A Landau-level droplet of five spin-polarized fermions at L = 16 with Gaussian repulsion: bounds from smaller clusters

Five spin-polarized fermions in the plane are restricted to one Landau level, with orbitals of angular momentum 0, 1, 2, … and total angular momentum L = 16, which leaves 10 states. A pair of relative angular momentum m (odd) has the energy V_m = (3/4)^m, as for a Gaussian potential in the lowest level. Bound the least interaction energy E.

Bounds are rounded outwards (lower ones down, upper ones up), the certificate's constant down, and the first term of each S(x) up. Gaps come from the printed numbers.

The energy is Σ V_m n_m, where n_m ≥ 0 is the mean number of pairs with that m, so conditions on the n_m bound it from below. The m of the 10 pairs sum to 5/2 times the part of L that isn't in the centre of mass, so Σ m n_m ≤ 5·16/2 = 40, a mean m ≤ 4. The optimum, on the convex hull of V_m, is n₃ = 5 and n₅ = 5, with V₃ = 27/64 and V₅ = 243/1024, so E ≥ 5·(27/64) + 5·(243/1024) → 3.29.

The guiding-centre structure factor at wave number √x is a mean square. Averaged over directions, that says S(x) = 2.5 exp(x/2) + Σ n_m L_m(x) ≥ 0, with Laguerre's L_m. With the first term rounded up, that optimum has S(0.8) ≈ 3.73 + 5·(−0.525) + 5·(−0.571) ≈ −1.8. Imposing it at 19 points up to x = 5 gives 3.67, at n₁ ≈ 2.45, n₃ ≈ 0.385, n₅ ≈ 6.88 and n₇ ≈ 0.287 (rounded afterwards). The rounded certificate is V_m ≥ 0.7914 − 0.0832 m + 0.235 L_m(0.8) + 0.0013 L_m(5) for m = 1, 3, …, 15, so E ≥ 10·0.7914 − 0.0832·40 − 0.235·3.73 − 0.0013·30.46 ≥ 3.66. The unrounded certificate, which isn't printed, proves the stronger 3.67.

Clusters give another bound. Let e_k(M) be the least energy of k particles with angular momentum M. Any k of the five have the same energy per pair as the whole, and a mean internal M ≤ 16(k − 1)/4, so the lower convex hull of e_k over all M ≤ 16 bounds that energy. Only M near the mean are listed, but the hull also takes in the others, bounded by diagonalization or by the hull for k − 1.
k = 3, mean M ≤ 8: for M = 3 to 13, e₃ ≥ 2.0039, 2.0039, 1.6463, 1.3463, 1.3463, 1.178, 0.9, 0.9, 0.8222, 0.6023, 0.6023. The one internal state at M = 6 has (9 V₁ + 30 V₃ + 9 V₅)/16. The hull rests on M = 6 and 9, so E ≥ (10/3)·[(1/3)·1.3463 + (2/3)·0.9] ≥ 3.49.
k = 4, mean M ≤ 12: for M = 7 to 16, e₄ ≥ 3.6053, 3.253, 2.9164, 2.6189, 2.6189, 2.3539, 2.1856, 1.9264, 1.9264, 1.7992. The hull rests on M = 10 and 14, so E ≥ (10/6)·[(1/2)·2.6189 + (1/2)·1.9264] ≥ 3.78.

From above, the best single configuration, in the orbitals 1, 2, 3, 4, 6, has n₁, n₃, …, n₁₅ ≈ 3.15, 2.75, 2.30, 1.31, 0.49, 0, 0, 0 and, from all its unrounded n_m, E ≤ 4.28. Diagonalization gives 2.83, 2.92, 2.43, 1.32, 0.49, 0.01, 0, 0 and E ≤ 4.15, with one unit of L in the centre of mass.
bound | largest matrix | E ≥ | gap/4.15 | time
pairs | 1 | 3.29 | 21% | –
pairs and S(x) | 1 | 3.67 | 12% | 1 ms
k = 3 | 14 | 3.49 | 16% | 8 ms
k = 4 | 23 | 3.78 | 8.9% | 7 ms

For L = 13 to 18, the best of these methods, rerun at each L, put E in [4.46, 4.77], [4.22, 4.47], [4.00, 4.15], [3.78, 4.15], [3.57, 3.93], [3.35, 3.62]. So it falls strictly on reaching L = 15, where the lowest state can't be a centre-of-mass excitation.